Quantum bond vibrations in a C₂₂H₁₄ skeleton with five six-membered rings

In a Su–Schrieffer–Heeger model without Coulomb terms, 22 π electrons in all, each of spin ½, move on 22 carbon atoms, bonded along 1–2–3–4–5–6–7–8–9–10–11–12–13–14–15–16–17–18–1, 3–16, 6–15, 7–12, 10–22–21–20–19–11. The one-electron matrix h has −t on each of the 26 bonds, and each t is the coordinate of its own untruncated oscillator, with the potential (t − 1)²/κ and the quantum ω. In units of an unstrained bond's hopping, κ = 0.8 and ω = 0.05. Enclose the ground energy E, counted from the free oscillators' zero-point energy.

Bounds are rounded outwards (lower ones down, upper ones up), and both terms of a bond's energy are rounded so as to lower it. The tables' gaps come from the printed numbers.

At t = 1, det(x + h) = (x − 1)(x + 1)(x¹⁰ − x⁹ − 12x⁸ + 9x⁷ + 50x⁶ − 24x⁵ − 90x⁴ + 20x³ + 66x² − x − 13)(x¹⁰ + x⁹ − 12x⁸ − 9x⁷ + 50x⁶ + 24x⁵ − 90x⁴ − 20x³ + 66x² + x − 13). The occupied Hückel levels are −2.535, −2.296, −1.936, −1.561, −1.534, −1.366, −1.202, −1.000, −0.859, −0.680, −0.502, which before rounding give −30.943. A Lewis structure that doubles 1–18, 2–3, 4–5, 6–15, 7–12, 8–9, 10–22, 11–19, 13–14, 16–17, 20–21, at t = 1.8, gives E ≤ −11·2.8 = −30.8.

At any geometry the electrons' energy is at least −tr|X|, with X = h − μ, and tr|X| ≤ tr(A + XA⁻¹X)/2 for every matrix A > 0. That is quadratic in the t's, so H lies above a set of softened harmonic oscillators. For μ = 0 and a diagonal A, each atom adds −A/2. A bond gains −ct², with c the mean of 1/A on its two atoms, and its ground energy is −c/(1 − κc) + (ω/2)(√(1 − κc) − 1).
A = 2.3, as in McClelland's bound, gives E ≥ −22·1.15 − 26(0.6667 + 0.0049) = −42.7616. Better, take A = 2.2 on the 14 atoms with two bonds and 2.6 on the eight atoms with three bonds:
nine bonds of type 2–2: c = 5/11, 1 − κc = 7/11, energy −0.7143 − 0.0051
ten bonds of type 2–3: c = 60/143, 1 − κc = 95/143, energy −0.6316 − 0.0047
seven bonds of type 3–3: c = 5/13, 1 − κc = 9/13, energy −0.5556 − 0.0042
So E ≥ −(14·2.2 + 8·2.6)/2 − 9·0.7194 − 10·0.6363 − 7·0.5598 = −42.5562.

From above, relaxing the bonds to t = 1 + κp, with p the bond order, moves the levels to −3.67, −3.36, −2.88, −2.34, −2.33, −2.00, −1.74, −1.53, −1.29, −1.05, −0.86, at an elastic cost of 7.588. From the unrounded levels, that determinant gives E ≤ −38.498, and mixing in states with one phonon and one electron–hole pair gives E ≤ −38.543 (50 ms). The unrounded levels' HOMO–LUMO gap goes from 1.004 to 1.716. The tables give upper minus lower bound relative to the upper bound's gain over Hückel, here 7.600. The choice A = |X|, with μ at the Fermi level, makes the inequality exact at one geometry. At the relaxed one its diagonal is 2.03, 1.97, 2.31, 1.97, 1.99, 2.26, 2.26, 1.99, 1.97, 2.31, 2.27, 2.26, 1.98, 1.98, 2.26, 2.27, 1.98, 2.03, 1.98, 2.03, 2.03, 1.97. The first two rows are worked above, and each later bound is a separate certificate with a full matrix A.
A | E ≥ | gap
a number | −42.7616 | 56%
by number of bonds | −42.5562 | 53%
|X| with every t ≈ 1.48 | −38.822 | 3.7%
|X| at the relaxed geometry | −38.674 | 1.7%
optimized (30 ms) | −38.673 | 1.7%

At the relaxed geometry the comparison potential touches the true one and is convex, so for classical nuclei that geometry is the global minimum (to 10⁻⁶ in energy). The optimized A leaves frequencies of 0.64 to 0.83 times ω. Against the determinant it loses 0.175, 0.45% of that in the potential's minimum and 99.55% in zero-point energy, while the phonon admixture gains 0.045. Uncertified:
bonds | Hückel p | relaxed t | mean t in the lower bound
1–2, 21–22 | 0.71 | 1.58 | 1.58
1–18, 20–21 | 0.62 | 1.48 | 1.48
2–3, 10–22 | 0.57 | 1.45 | 1.45
3–4, 9–10 | 0.52 | 1.38 | 1.38
3–16, 10–11 | 0.54 | 1.46 | 1.45
4–5, 8–9 | 0.76 | 1.64 | 1.63
5–6, 7–8 | 0.53 | 1.39 | 1.39
6–7 | 0.49 | 1.39 | 1.39
6–15, 7–12 | 0.56 | 1.48 | 1.48
11–12, 15–16 | 0.47 | 1.36 | 1.36
11–19, 16–17 | 0.59 | 1.46 | 1.46
12–13, 14–15 | 0.55 | 1.43 | 1.42
13–14 | 0.73 | 1.61 | 1.60
17–18, 19–20 | 0.70 | 1.58 | 1.58

one change | range of relaxed t | E ≥, relaxed A | E ≥, optimized A | E ≤ | gap
ω = 0.03 | as above | −38.604 | −38.604 | −38.526 | 1.0%
ω = 0.3 | as above | −39.544 | −39.518 | −38.737 | 10%
ω = 0.5 | as above | −40.241 | −40.170 | −38.865 | 16%
ω = 1 | as above | −41.983 | −41.727 | −39.122 | 32%
κ = 0.1 | 1.05 to 1.08 | −31.912 | −31.912 | −31.892 | 2.1%
κ = 0.2 | 1.09 to 1.15 | −32.879 | −32.879 | −32.841 | 2.0%
κ = 0.3 | 1.14 to 1.23 | −33.846 | −33.846 | −33.790 | 2.0%
κ = 1.2 | 1.52 to 1.98 | −42.538 | −42.537 | −42.359 | 1.6%
κ = 1.5 | 1.63 to 2.25 | −45.442 | −45.441 | −45.231 | 1.5%